# Bounds from the two-particle reduced Hamiltonian: two S–H σ bonds and one lone pair of the sulfonium ion

The sulfonium ion (H₃S⁺, SMILES [SH3+]). Bond lengths in Å: S–H3, S–H4 1.36. We keep 6 electrons in 5 localized RHF/6-31G orbitals, and freeze the other 12. Filled in the mean field: 1 = σ(S–H3), 2 = sp(S), 3 = σ(S–H4). Empty: 4 = σ*(S–H4), 5 = σ*(S–H3). Only the repulsion integrals that round to at least 20 millihartree in size are kept, and the mean field of the others is included in h.

H = Σ h_pq E_pq + ½ Σ (pq|rs) (E_pq E_rs − δ_qr E_ps), where E_pq = a†_p↑ a_q↑ + a†_p↓ a_q↓. It is defined by these rounded integrals, in units of 10 millihartree, with h_pq = h_qp and (pq|rs) = (qp|rs) = (rs|pq). Any others are zero.
h11 = −310, h22 = −300, h33 = −310, h44 = −230, h55 = −230, h12 = −17, h13 = −16, h14 = −5, h15 = −24, h23 = −17, h24 = −10, h25 = −10, h34 = −24, h35 = −5, h45 = 6
(11|11) = 60, (11|22) = 39, (11|33) = 37, (11|44) = 35, (11|55) = 54, (22|22) = 60, (22|33) = 39, (22|44) = 37, (22|55) = 37, (33|33) = 60, (33|44) = 54, (33|55) = 35, (44|44) = 54, (44|55) = 32, (55|55) = 54
(12|12) = 3, (13|13) = 2, (14|14) = 2, (15|15) = 14, (23|23) = 3, (24|24) = 4, (25|25) = 4, (34|34) = 14, (35|35) = 2
(11|12) = 3, (11|13) = 2, (11|15) = −4, (11|25) = 5, (11|34) = 7, (11|35) = 3, (22|15) = 9, (22|34) = 9, (22|45) = −2, (33|13) = 2, (33|14) = 3, (33|15) = 7, (33|23) = 3, (33|24) = 5, (33|34) = −4, (44|14) = 2, (44|15) = 6, (44|24) = 4, (44|34) = −8, (55|15) = −8, (55|25) = 4, (55|34) = 6, (55|35) = 2
(12|25) = 3, (13|14) = 2, (13|35) = 2, (15|34) = 3, (23|24) = 3

Proved bounds are rounded outwards, and the gaps between them come from the printed numbers. Means, estimates and other approximate numbers below are rounded one at a time, so a list of them can miss its exact total in the last digit, and one that shows as zero may just be small. The bounds and gains that are used to compare choices come from unrounded coefficients, so a proof with rounded ones can differ from them. Choices that are combined are tuned again together, so their gains do not simply add.

The aim is to bound the lowest energy E of 6 electrons from below, with a proof that diagonalizes only a two-particle matrix.

## A trial state

H is small enough to diagonalize numerically, so we use the ground state and its energy to choose a short trial state, allowing up to nine configurations and 36 determinants in all. For an upper bound, mix these configurations, where |2↑↓20⟩ means a†_1↑ a†_1↓ a†_2↑ a†_3↓ a†_4↑ a†_4↓ acting on the vacuum, and so on:
φ1 = |22200⟩
φ2 = |22020⟩ + |02202⟩
φ3 = |20220⟩ + |20202⟩
φ4 = |↑2↑↓↓⟩ − |↑2↓↑↓⟩ − |↓2↑↓↑⟩ + |↓2↓↑↑⟩
φ5 = |2↑↓20⟩ − |2↓↑20⟩ + |↑↓202⟩ − |↓↑202⟩
The determinant |22200⟩ has the energy −2·310 − 2·300 − 2·310 + 60 + 60 + 60 + 4·39 + 4·37 + 4·39 − 2·3 − 2·2 − 2·3 = −1216. By the Slater–Condon rules, the lower triangle of ⟨φi|H + 1216|φj⟩ is
φ1: 0
φ2: 28, 272
φ3: 8, 6, 316
φ4: 12, 24, 0, 632
φ5: 0, −68, −56, 0, 516
Take ψ = 50 φ1 − 5 φ2 − φ3 − φ4 − φ5. Then ⟨ψ|H + 1216|ψ⟩ = −8228 and ⟨ψ|ψ⟩ = 2560, so E ≤ −1216 − 8228/2560 ≤ −1219.21.

## Putting every pair in the lowest pair state

Each of N particles belongs to N − 1 pairs, so H is the sum over all pairs of M/(N − 1), where M = h(1) + h(2) + (N − 1) v(1, 2) is Coleman's reduced Hamiltonian for two particles, and v is the repulsion. If M's lowest eigenvalue is m, then M − m is a sum of projectors on pair states, each of which contributes the square of an operator that removes a pair. There are N(N − 1)/2 pairs, so E ≥ N m/2.

Write s12 for the singlet pair state of orbitals 1 and 2, t12 for their triplets, and so on. The diagonal of M is 2 h_pp + (N − 1)(pp|pp) for s_pp, and h_pp + h_qq + (N − 1)((pp|qq) ± (pq|pq)) for s_pq and t_pq. All eigenvalues below include the off-diagonal elements too, and were bounded in exact arithmetic.

With N = 6 electrons, the diagonal is
s11 −320, s12 −400, s13 −425, s14 −355, s15 −200, s22 −300, s23 −400, s24 −325, s25 −325, s33 −320, s34 −200, s35 −355, s44 −190, s45 −300, s55 −190
t12 −430, t13 −445, t14 −375, t15 −340, t23 −430, t24 −365, t25 −365, t34 −340, t35 −375, t45 −300
Its lowest singlet and triplet eigenvalues are at least −458.29 and −462.8, so E ≥ −3·462.8 = −1388.4.

The same can be done with the 4 holes. The completely filled state has the energy −972. Holes repel each other as electrons do, and their one-particle matrix is minus the Fock matrix of that state, h′_pq = −h_pq − Σ_r (2 (pq|rr) − (pr|rq)):
h′11 = −59, h′22 = −50, h′33 = −59, h′44 = −120, h′55 = −120, h′12 = 14, h′13 = 12, h′14 = −3, h′15 = −3, h′23 = 14, h′24 = −4, h′25 = −4, h′34 = −3, h′35 = −3, h′45 = −2

With N = 4 holes, the diagonal is
s11 62, s12 17, s13 −1, s14 −68, s15 25, s22 80, s23 17, s24 −47, s25 −47, s33 62, s34 25, s35 −68, s44 −78, s45 −144, s55 −78
t12 −1, t13 −13, t14 −80, t15 −59, t23 −1, t24 −71, t25 −71, t34 −59, t35 −80, t45 −144
Its lowest singlet and triplet eigenvalues are at least −150.55 and −151.25, so E ≥ −972 − 2·151.25 = −1274.5.

Holes do better, so go on with holes. The bound is still about 55.3 below the upper bound.

## Limits on how the pairs can be distributed

From now on let s12 and t12 also stand for the mean numbers of hole pairs in those states, and n1 for the mean number of holes in orbital 1. Counting pairs gives 3 n1 = 2 s11 + Σ_q (s1q + t1q), over q ≠ 1. The bound lets all 6 pairs sit in one state, which fermions can't do. None of these quantities can be negative:
- 3 − Σ s, summed over all singlet states, which is half the excess of the total spin squared over its least value.
- 1 − n_p + s_pp, 2 − n_p − n_q + 2 s_pq and 6 − 3 n_p − 3 n_q + 2 t_pq, from squaring the operators that add a pair of holes (the D condition).
- n_p − 2 s_pp, n_p + s_pq − t_pq and 3 n_p − 3 s_pq − t_pq, from squaring the operators that flip a spin in p, or move a particle from p to q without or with a spin matrix (the G condition).
Subtracting any positive multiples of them from H only lowers it, and changes only the diagonal of M and a constant. Subtracting x s_pq or x t_pq lowers that element by 3x, and subtracting x n_p lowers each element by x for each of its particles in p.

Optimizing all 71 quantities together shows that they could raise the bound to about −1249.33 (computed, not proved), and we look for a short proof that comes close to that. We add a few quantities at a time, and stop when the rest would close little of the gap to the upper bound.

## Round 1

The bound so far would be reached by about these numbers of pairs, after sharing out any under 0.1 among the rest:
t14 = 0.23, t35 = 0.23, t45 = 5.54
They imply n ≈ (0.08, 0.00, 0.08, 1.92, 1.92), against (0.02, 0.00, 0.02, 1.98, 1.98) in ψ. By itself a quantity can help only if it is negative for these numbers, and it can be used most heavily if it is nearly zero in ψ. Each table has a selection of the quantities not yet subtracted. Of those that are clearly negative, it has up to seven that are most negative compared with their effect on M, and any with Σ s. Of those that are clearly positive, it has the one that is smallest in ψ. The last column is what each quantity would add alone, with the best multiples (computed, not proved).

| quantity | for these numbers | in ψ | gain |
| --- | --- | --- | --- |
| 3 − Σ s | 3.00 | 0.00 | 0.0 |
| 1 − n4 + s44 | −0.92 | 0.01 | 19.0 |
| 1 − n5 + s55 | −0.92 | 0.01 | 19.0 |
| n1 + s14 − t14 | −0.15 | 0.00 | 0.4 |
| n3 + s35 − t35 | −0.15 | 0.00 | 0.4 |
| 2 − n4 − n5 + 2 s45 | −1.85 | 0.00 | 0.2 |
| n4 + s45 − t45 | −3.62 | 0.02 | 0.4 |
| n5 + s45 − t45 | −3.62 | 0.02 | 0.4 |

Optimizing these together, and leaving out those that add little, leads us to subtract
1.5(3 − Σ s) + 16.8(1 − n4 + s44) + 16.7(1 − n5 + s55)

This leaves the constant 38 to pay, and the diagonal of M becomes
s11 66.5, s12 21.5, s13 3.5, s14 −46.7, s15 46.2, s22 84.5, s23 21.5, s24 −25.7, s25 −25.8, s33 66.5, s34 46.3, s35 −46.8, s44 −90.3, s45 −106, s55 −90.2
t12 −1, t13 −13, t14 −63.2, t15 −42.3, t23 −1, t24 −54.2, t25 −54.3, t34 −42.2, t35 −63.3, t45 −110.5
Its lowest singlet and triplet eigenvalues are at least −119.68 and −119.67, so E ≥ −972 − 2·119.68 − 38 = −1249.36.

## Where the slack is

As we saw, all the quantities together give about −1249.33. They only change the diagonal of M. The full D, Q and G conditions, whose squares also mix different orbitals, would give about −1219.58 with the same limit on the spin (both computed, not proved).

The lower bound is at most 30.15 below the upper bound. Evaluating each nonnegative part in ψ shows where that slack lies.

| part | slack |
| --- | --- |
| 1.5(3 − Σ s) | 0.00 |
| 16.8(1 − n4 + s44) | 0.18 |
| 16.7(1 − n5 + s55) | 0.18 |
| the pairs above the lowest eigenvalue of M | 29.78 |
| rounding of the total and of the rows above | 0.01 |

## Result

So −1249.36 ≤ E ≤ −1219.21 is proved for this Hamiltonian. The window is 30.15 wide (about 302 millihartree). Diagonalizing in floating point gives E ≈ −1219.45, which isn't part of the proof.

# The same method for two S–H σ bonds and one lone pair of the sulfonium ion with its S–H4 bond stretched to 2.00 Å

The sulfonium ion (H₃S⁺, SMILES [SH3+]), with its S–H4 bond stretched from 1.36 to 2.00 Å. Bond lengths in Å: S–H3 1.35. We keep 6 electrons in 5 localized RHF/6-31G orbitals, and freeze the other 12. Filled in the mean field: 1 = σ(S–H3), 2 = sp(S), 3 = σ(S–H4). Empty: 4 = σ*(S–H4), 5 = σ*(S–H3). Only the repulsion integrals that round to at least 20 millihartree in size are kept, and the mean field of the others is included in h.

H = Σ h_pq E_pq + ½ Σ (pq|rs) (E_pq E_rs − δ_qr E_ps), where E_pq = a†_p↑ a_q↑ + a†_p↓ a_q↓. It is defined by these rounded integrals, in units of 10 millihartree, with h_pq = h_qp and (pq|rs) = (qp|rs) = (rs|pq). Any others are zero.
h11 = −302, h22 = −299, h33 = −263, h44 = −215, h55 = −225, h12 = −19, h13 = −11, h14 = −3, h15 = −23, h23 = −14, h24 = −6, h25 = −9, h34 = −36, h35 = −3
(11|11) = 60, (11|22) = 39, (11|33) = 35, (11|44) = 29, (11|55) = 54, (22|22) = 60, (22|33) = 37, (22|44) = 32, (22|55) = 37, (33|33) = 45, (33|44) = 43, (33|55) = 32, (44|44) = 51, (44|55) = 28, (55|55) = 54
(12|12) = 3, (13|13) = 2, (15|15) = 14, (23|23) = 4, (24|24) = 3, (25|25) = 4, (34|34) = 14
(11|12) = 3, (11|13) = 2, (11|15) = −4, (11|25) = 5, (11|34) = 9, (11|35) = 2, (22|15) = 9, (22|25) = −2, (22|34) = 11, (33|13) = 2, (33|14) = 2, (33|15) = 6, (33|23) = 4, (33|24) = 3, (44|14) = 2, (44|15) = 4, (44|23) = 2, (44|24) = 3, (44|34) = −9, (55|15) = −8, (55|25) = 4, (55|34) = 8
(12|25) = 3, (15|25) = −2, (15|34) = 3, (23|24) = 3

The aim is to bound the lowest energy E of 6 electrons from below, with a proof that diagonalizes only a two-particle matrix.

## A trial state

H is small enough to diagonalize numerically, so we use the ground state and its energy to choose a short trial state, allowing up to nine configurations and 36 determinants in all. For an upper bound, mix these configurations, where |22↑↓0⟩ means a†_1↑ a†_1↓ a†_2↑ a†_2↓ a†_3↑ a†_4↓ acting on the vacuum, and so on:
φ1 = |22200⟩
φ2 = |22020⟩
φ3 = |02202⟩
φ4 = |22↑↓0⟩ − |22↓↑0⟩
φ5 = |↑↓202⟩ − |↓↑202⟩
φ6 = |↑2↑↓↓⟩ − |↑2↓↑↓⟩ − |↓2↑↓↑⟩ + |↓2↓↑↑⟩
φ7 = |20202⟩
φ8 = |02022⟩
φ9 = |2↑↓20⟩ − |2↓↑20⟩
The determinant |22200⟩ has the energy −2·302 − 2·299 − 2·263 + 60 + 60 + 45 + 4·39 + 4·35 + 4·37 − 2·3 − 2·2 − 2·4 = −1137. By the Slater–Condon rules, the lower triangle of ⟨φi|H + 1137|φj⟩ is
φ1: 0
φ2: 14, 64
φ3: 14, 0, 130
φ4: 2, −16, 0, 82
φ5: 4, 0, −34, 0, 262
φ6: 12, 12, 12, −8, 0, 472
φ7: 4, 0, 3, 0, −28, 0, 168
φ8: 0, 14, 14, 0, 0, 12, 0, 198
φ9: 0, −20, 0, 0, 0, 0, 0, 0, 170
Take ψ = 50 φ1 − 11 φ2 − 6 φ3 − 3 φ4 − 2 φ5 − φ6 − φ7 + φ8 − φ9. Then ⟨ψ|H + 1137|ψ⟩ = −14110 and ⟨ψ|ψ⟩ = 2691, so E ≤ −1137 − 14110/2691 ≤ −1142.24.

## Putting every pair in the lowest pair state

All eigenvalues below include the off-diagonal elements too, and were bounded in exact arithmetic.

With N = 6 electrons, the diagonal is
s11 −304, s12 −391, s13 −380, s14 −372, s15 −187, s22 −298, s23 −357, s24 −339, s25 −319, s33 −301, s34 −193, s35 −328, s44 −175, s45 −300, s55 −180
t12 −421, t13 −400, t14 −372, t15 −327, t23 −397, t24 −369, t25 −359, t34 −333, t35 −328, t45 −300
Its lowest singlet and triplet eigenvalues are at least −425.67 and −431.88, so E ≥ −3·431.88 = −1295.64.

The same can be done with the 4 holes. The completely filled state has the energy −962. Holes repel each other as electrons do, and their one-particle matrix is minus the Fock matrix of that state, h′_pq = −h_pq − Σ_r (2 (pq|rr) − (pr|rq)):
h′11 = −53, h′22 = −37, h′33 = −56, h′44 = −83, h′55 = −113, h′12 = 14, h′13 = 7, h′14 = −3, h′23 = 6, h′24 = −3, h′25 = −3, h′34 = −8, h′35 = −1

With N = 4 holes, the diagonal is
s11 74, s12 36, s13 2, s14 −49, s15 38, s22 106, s23 30, s24 −15, s25 −27, s33 23, s34 32, s35 −73, s44 −13, s45 −112, s55 −64
t12 18, t13 −10, t14 −49, t15 −46, t23 6, t24 −33, t25 −51, t34 −52, t35 −73, t45 −112
Its lowest singlet and triplet eigenvalues are at least −119.43 and −119.57, so E ≥ −962 − 2·119.57 = −1201.14.

Holes do better, so go on with holes. The bound is still about 58.9 below the upper bound.

## Limits on how the pairs can be distributed

From now on let s12 and t12 also stand for the mean numbers of hole pairs in those states, and n1 for the mean number of holes in orbital 1. Counting pairs gives 3 n1 = 2 s11 + Σ_q (s1q + t1q), over q ≠ 1. None of these quantities can be negative:
- 3 − Σ s, summed over all singlet states, which is half the excess of the total spin squared over its least value.
- 1 − n_p + s_pp, 2 − n_p − n_q + 2 s_pq and 6 − 3 n_p − 3 n_q + 2 t_pq, from squaring the operators that add a pair of holes (the D condition).
- n_p − 2 s_pp, n_p + s_pq − t_pq and 3 n_p − 3 s_pq − t_pq, from squaring the operators that flip a spin in p, or move a particle from p to q without or with a spin matrix (the G condition).
Subtracting x s_pq or x t_pq lowers that element by 3x, and subtracting x n_p lowers each element by x for each of its particles in p.

Optimizing all 71 quantities together shows that they could raise the bound to about −1173.20 (computed, not proved), and we look for a short proof that comes close to that.

## Round 1

The bound so far would be reached by about these numbers of pairs, after sharing out any under 0.1 among the rest:
t14 = 0.11, t35 = 0.59, t45 = 5.3
They imply n ≈ (0.04, 0.00, 0.20, 1.80, 1.96), against (0.03, 0.00, 0.10, 1.90, 1.96) in ψ. The last column is what each quantity would add alone, with the best multiples (computed, not proved).

| quantity | for these numbers | in ψ | gain |
| --- | --- | --- | --- |
| 3 − Σ s | 3.00 | 0.00 | 0.0 |
| 1 − n4 + s44 | −0.80 | 0.05 | 17.2 |
| 1 − n5 + s55 | −0.96 | 0.02 | 15.4 |
| 2 − n3 − n5 + 2 s35 | −0.16 | 0.03 | 0.0 |
| n3 + s35 − t35 | −0.39 | 0.00 | 0.1 |
| 2 − n4 − n5 + 2 s45 | −1.77 | 0.00 | 0.0 |
| n4 + s45 − t45 | −3.50 | 0.03 | 0.1 |
| n5 + s45 − t45 | −3.34 | 0.10 | 0.1 |

Optimizing these together, and leaving out those that add little, leads us to subtract
2.7(3 − Σ s) + 21.9(1 − n4 + s44) + 9.2(1 − n5 + s55) + 1.7(n4 + s45 − t45)

This leaves the constant 39.2 to pay, and the diagonal of M becomes
s11 82.1, s12 44.1, s13 10.1, s14 −20.7, s15 55.3, s22 114.1, s23 38.1, s24 13.3, s25 −9.7, s33 31.1, s34 60.3, s35 −55.7, s44 −30.2, s45 −79.6, s55 −65.1
t12 18, t13 −10, t14 −28.8, t15 −36.8, t23 6, t24 −12.8, t25 −41.8, t34 −31.8, t35 −63.8, t45 −77.5
Its lowest singlet and triplet eigenvalues are at least −90.19 and −90.17, so E ≥ −962 − 2·90.19 − 39.2 = −1181.58.

## Round 2

The bound so far would be reached by about these numbers of pairs, after sharing out any under 0.1 among the rest:
s25 = 0.18, s35 = 0.28, s45 = 1.03, s55 = 1.45, t35 = 0.97, t45 = 2.09
They imply n ≈ (0.00, 0.06, 0.42, 1.04, 2.48).

| quantity | for these numbers | in ψ | gain |
| --- | --- | --- | --- |
| n5 − 2 s55 | −0.42 | 0.00 | 5.1 |
| 2 − n1 − n5 + 2 s15 | −0.48 | 0.01 | 4.1 |
| 6 − 3 n1 − 3 n5 + 2 t15 | −1.45 | 0.01 | 8.2 |
| n2 + s24 − t24 | 0.06 | 0.00 | 0.0 |
| 6 − 3 n2 − 3 n5 + 2 t25 | −1.63 | 0.10 | 6.4 |
| 6 − 3 n3 − 3 n5 + 2 t35 | −0.76 | 0.10 | 1.2 |
| 3 n3 − 3 s35 − t35 | −0.56 | 0.00 | 1.8 |
| 3 n4 − 3 s45 − t45 | −2.06 | 0.10 | 7.7 |

Optimizing these together with the ones subtracted earlier, and leaving out those that add little, leads us to subtract, in all,
10.6(1 − n4 + s44) + 22(1 − n5 + s55) + 7(6 − 3 n1 − 3 n5 + 2 t15)

This leaves the constant 74.6 to pay, and the diagonal of M becomes
s11 116, s12 57, s13 23, s14 −17.4, s15 102, s22 106, s23 30, s24 −4.4, s25 16, s33 23, s34 42.6, s35 −30, s44 −23.6, s45 −58.4, s55 −44
t12 39, t13 11, t14 −17.4, t15 −24, t23 6, t24 −22.4, t25 −8, t34 −41.4, t35 −30, t45 −58.4
Its lowest singlet and triplet eigenvalues are at least −68.37 and −68.39, so E ≥ −962 − 2·68.39 − 74.6 = −1173.38.

## Where the slack is

As we saw, all the quantities together give about −1173.20. They only change the diagonal of M. The full D, Q and G conditions, whose squares also mix different orbitals, would give about −1142.76 with the same limit on the spin (both computed, not proved).

The lower bound is at most 31.14 below the upper bound.

| part | slack |
| --- | --- |
| 10.6(1 − n4 + s44) | 0.49 |
| 22(1 − n5 + s55) | 0.38 |
| 7(6 − 3 n1 − 3 n5 + 2 t15) | 0.08 |
| the pairs above the lowest eigenvalue of M | 30.19 |

## Result

So −1173.38 ≤ E ≤ −1142.24 is proved for this Hamiltonian. The window is 31.14 wide (about 311 millihartree). Diagonalizing in floating point gives E ≈ −1142.67, which isn't part of the proof.

# The same method for two S–H σ bonds and one lone pair of the sulfonium ion with its S–H4 bond stretched to 2.80 Å

The sulfonium ion (H₃S⁺, SMILES [SH3+]), with its S–H4 bond stretched from 1.36 to 2.80 Å. Bond lengths in Å: S–H3 1.36. We keep 6 electrons in 5 localized RHF/6-31G orbitals, and freeze the other 12. Filled in the mean field: 1 = σ(S–H3), 2 = sp(S), 3 = σ(S–H4). Empty: 4 = σ*(S–H4), 5 = σ*(S–H3). Only the repulsion integrals that round to at least 20 millihartree in size are kept, and the mean field of the others is included in h.

H = Σ h_pq E_pq + ½ Σ (pq|rs) (E_pq E_rs − δ_qr E_ps), where E_pq = a†_p↑ a_q↑ + a†_p↓ a_q↓. It is defined by these rounded integrals, in units of 10 millihartree, with h_pq = h_qp and (pq|rs) = (qp|rs) = (rs|pq). Any others are zero.
h11 = −296, h22 = −295, h33 = −241, h44 = −185, h55 = −221, h12 = −20, h13 = −5, h15 = −23, h23 = −9, h25 = −9, h34 = −44
(11|11) = 60, (11|22) = 38, (11|33) = 34, (11|44) = 23, (11|55) = 54, (22|22) = 59, (22|33) = 38, (22|44) = 25, (22|55) = 38, (33|33) = 39, (33|44) = 34, (33|55) = 32, (44|44) = 51, (44|55) = 22, (55|55) = 54
(12|12) = 3, (13|13) = 2, (15|15) = 14, (23|23) = 5, (24|24) = 2, (25|25) = 4, (34|34) = 13
(11|12) = 4, (11|15) = −4, (11|25) = 6, (11|34) = 10, (22|15) = 10, (22|25) = −2, (22|34) = 12, (33|15) = 6, (33|23) = 3, (33|34) = 4, (44|15) = 3, (44|23) = 2, (44|24) = 2, (44|34) = −12, (55|15) = −7, (55|25) = 4, (55|34) = 9
(12|25) = 3, (15|25) = −2, (15|34) = 3, (23|24) = 3

The aim is to bound the lowest energy E of 6 electrons from below, with a proof that diagonalizes only a two-particle matrix.

## A trial state

H is small enough to diagonalize numerically, so we use the ground state and its energy to choose a short trial state, allowing up to nine configurations and 36 determinants in all. For an upper bound, mix these configurations, where |22↑↓0⟩ means a†_1↑ a†_1↓ a†_2↑ a†_2↓ a†_3↑ a†_4↓ acting on the vacuum, and so on:
φ1 = |22200⟩
φ2 = |22020⟩
φ3 = |22↑↓0⟩ − |22↓↑0⟩
φ4 = |02202⟩
φ5 = |02022⟩
φ6 = |02↑↓2⟩ − |02↓↑2⟩
φ7 = |2↑↓20⟩ − |2↓↑20⟩
φ8 = |2↑2↓0⟩ − |2↓2↑0⟩
φ9 = |↑↓202⟩ − |↓↑202⟩
The determinant |22200⟩ has the energy −2·296 − 2·295 − 2·241 + 60 + 59 + 39 + 4·38 + 4·34 + 4·38 − 2·3 − 2·2 − 2·5 = −1086. By the Slater–Condon rules, the lower triangle of ⟨φi|H + 1086|φj⟩ is
φ1: 0
φ2: 13, 38
φ3: 2, −30, 42
φ4: 14, 0, 0, 138
φ5: 0, 14, 0, 13, 176
φ6: 0, 0, 28, −2, −34, 318
φ7: 0, −10, −4, 0, 0, 0, 152
φ8: 0, 0, 8, 0, 0, 0, 52, 70
φ9: 4, 0, 0, −36, 0, 0, 0, 0, 272
Take ψ = 50 φ1 − 25 φ2 − 16 φ3 − 5 φ4 + 3 φ5 + 2 φ6 − 3 φ7 + 3 φ8 − φ9. Then ⟨ψ|H + 1086|ψ⟩ = −32620 and ⟨ψ|ψ⟩ = 3717, so E ≤ −1086 − 32620/3717 ≤ −1094.77.

## Putting every pair in the lowest pair state

All eigenvalues below include the off-diagonal elements too, and were bounded in exact arithmetic.

With N = 6 electrons, the diagonal is
s11 −292, s12 −386, s13 −357, s14 −366, s15 −177, s22 −295, s23 −321, s24 −345, s25 −306, s33 −287, s34 −191, s35 −302, s44 −115, s45 −296, s55 −172
t12 −416, t13 −377, t14 −366, t15 −317, t23 −371, t24 −365, t25 −346, t34 −321, t35 −302, t45 −296
Its lowest singlet and triplet eigenvalues are at least −415.3 and −423.36, so E ≥ −3·423.36 = −1270.08.

The same can be done with the 4 holes. The completely filled state has the energy −947. Holes repel each other as electrons do, and their one-particle matrix is minus the Fock matrix of that state, h′_pq = −h_pq − Σ_r (2 (pq|rr) − (pr|rq)):
h′11 = −43, h′22 = −28, h′33 = −54, h′44 = −59, h′55 = −107, h′12 = 14, h′13 = 5, h′15 = −1, h′23 = 2, h′24 = −2, h′25 = −5, h′34 = −7

With N = 4 holes, the diagonal is
s11 94, s12 52, s13 11, s14 −33, s15 54, s22 121, s23 47, s24 −6, s25 −9, s33 9, s34 28, s35 −65, s44 35, s45 −100, s55 −52
t12 34, t13 −1, t14 −33, t15 −30, t23 17, t24 −18, t25 −33, t34 −50, t35 −65, t45 −100
Its lowest singlet and triplet eigenvalues are at least −109.74 and −109.76, so E ≥ −947 − 2·109.76 = −1166.52.

Holes do better, so go on with holes. The bound is still about 71.8 below the upper bound.

## Limits on how the pairs can be distributed

From now on let s12 and t12 also stand for the mean numbers of hole pairs in those states, and n1 for the mean number of holes in orbital 1. Counting pairs gives 3 n1 = 2 s11 + Σ_q (s1q + t1q), over q ≠ 1. None of these quantities can be negative:
- 3 − Σ s, summed over all singlet states, which is half the excess of the total spin squared over its least value.
- 1 − n_p + s_pp, 2 − n_p − n_q + 2 s_pq and 6 − 3 n_p − 3 n_q + 2 t_pq, from squaring the operators that add a pair of holes (the D condition).
- n_p − 2 s_pp, n_p + s_pq − t_pq and 3 n_p − 3 s_pq − t_pq, from squaring the operators that flip a spin in p, or move a particle from p to q without or with a spin matrix (the G condition).
Subtracting x s_pq or x t_pq lowers that element by 3x, and subtracting x n_p lowers each element by x for each of its particles in p.

Optimizing all 71 quantities together shows that they could raise the bound to about −1135.02 (computed, not proved), and we look for a short proof that comes close to that.

## Round 1

The bound so far would be reached by about these numbers of pairs, after sharing out any under 0.1 among the rest:
t35 = 0.98, t45 = 5.02
They imply n ≈ (0.00, 0.00, 0.33, 1.67, 2.00), against (0.02, 0.01, 0.49, 1.50, 1.98) in ψ. The last column is what each quantity would add alone, with the best multiples (computed, not proved).

| quantity | for these numbers | in ψ | gain |
| --- | --- | --- | --- |
| 3 − Σ s | 3.00 | 0.00 | 0.0 |
| 1 − n4 + s44 | −0.67 | 0.18 | 12.4 |
| 1 − n5 + s55 | −1.00 | 0.01 | 18.5 |
| 2 − n3 − n5 + 2 s35 | −0.33 | 0.02 | 0.0 |
| n3 + s35 − t35 | −0.65 | 0.01 | 0.0 |
| 2 − n4 − n5 + 2 s45 | −1.67 | 0.01 | 0.0 |
| n4 + s45 − t45 | −3.35 | 0.02 | 0.0 |
| n5 + s45 − t45 | −3.02 | 0.49 | 0.0 |

Optimizing these together, and leaving out those that add little, leads us to subtract
18(1 − n4 + s44) + 11.3(1 − n5 + s55)

This leaves the constant 29.3 to pay, and the diagonal of M becomes
s11 94, s12 52, s13 11, s14 −15, s15 65.3, s22 121, s23 47, s24 12, s25 2.3, s33 9, s34 46, s35 −53.7, s44 17, s45 −70.7, s55 −63.3
t12 34, t13 −1, t14 −15, t15 −18.7, t23 17, t24 0, t25 −21.7, t34 −32, t35 −53.7, t45 −70.7
Its lowest singlet and triplet eigenvalues are at least −84.73 and −84.72, so E ≥ −947 − 2·84.73 − 29.3 = −1145.76.

## Round 2

The bound so far would be reached by about these numbers of pairs, after sharing out any under 0.1 among the rest:
s25 = 0.12, s35 = 0.98, s45 = 2.34, s55 = 1.45, t35 = 0.35, t45 = 0.76
They imply n ≈ (0.00, 0.04, 0.44, 1.03, 2.48).

| quantity | for these numbers | in ψ | gain |
| --- | --- | --- | --- |
| 3 − Σ s | −1.89 | 0.00 | 0.0 |
| 6 − 3 n1 − 3 n5 + 2 t15 | −1.45 | 0.00 | 8.4 |
| 6 − 3 n2 − 3 n5 + 2 t25 | −1.57 | 0.07 | 8.4 |
| n2 + s25 − t25 | 0.16 | 0.00 | 0.0 |
| 6 − 3 n3 − 3 n5 + 2 t35 | −2.08 | 0.05 | 0.0 |
| 3 n3 − 3 s35 − t35 | −1.96 | 0.02 | 0.0 |
| 6 − 3 n4 − 3 n5 + 2 t45 | −3.03 | 0.02 | 0.0 |
| 3 n4 − 3 s45 − t45 | −4.68 | 0.05 | 0.1 |

Optimizing these together with the ones subtracted earlier, and leaving out those that add little, leads us to subtract, in all,
10.8(1 − n4 + s44) + 24.8(1 − n5 + s55) + 6.7(6 − 3 n1 − 3 n5 + 2 t15) + 0.2(3 n4 − 3 s45 − t45)

This leaves the constant 75.8 to pay, and the diagonal of M becomes
s11 134.2, s12 72.1, s13 31.1, s14 −2.7, s15 119, s22 121, s23 47, s24 4.2, s25 35.9, s33 9, s34 38.2, s35 −20.1, s44 23, s45 −43.1, s55 −36.6
t12 54.1, t13 19.1, t14 −2.7, t15 −5.2, t23 17, t24 −7.8, t25 11.9, t34 −39.8, t35 −20.1, t45 −44.3
Its lowest singlet and triplet eigenvalues are at least −56.97 and −56.97, so E ≥ −947 − 2·56.97 − 75.8 = −1136.74.

## Where the slack is

As we saw, all the quantities together give about −1135.02. They only change the diagonal of M. The full D, Q and G conditions, whose squares also mix different orbitals, would give about −1095.32 with the same limit on the spin (both computed, not proved).

The lower bound is at most 41.97 below the upper bound.

| part | slack |
| --- | --- |
| 10.8(1 − n4 + s44) | 1.89 |
| 24.8(1 − n5 + s55) | 0.29 |
| 6.7(6 − 3 n1 − 3 n5 + 2 t15) | 0.01 |
| 0.2(3 n4 − 3 s45 − t45) | 0.01 |
| the pairs above the lowest eigenvalue of M | 39.76 |
| rounding of the total and of the rows above | 0.01 |

## Result

So −1136.74 ≤ E ≤ −1094.77 is proved for this Hamiltonian. The window is 41.97 wide (about 420 millihartree). Diagonalizing in floating point gives E ≈ −1095.20, which isn't part of the proof.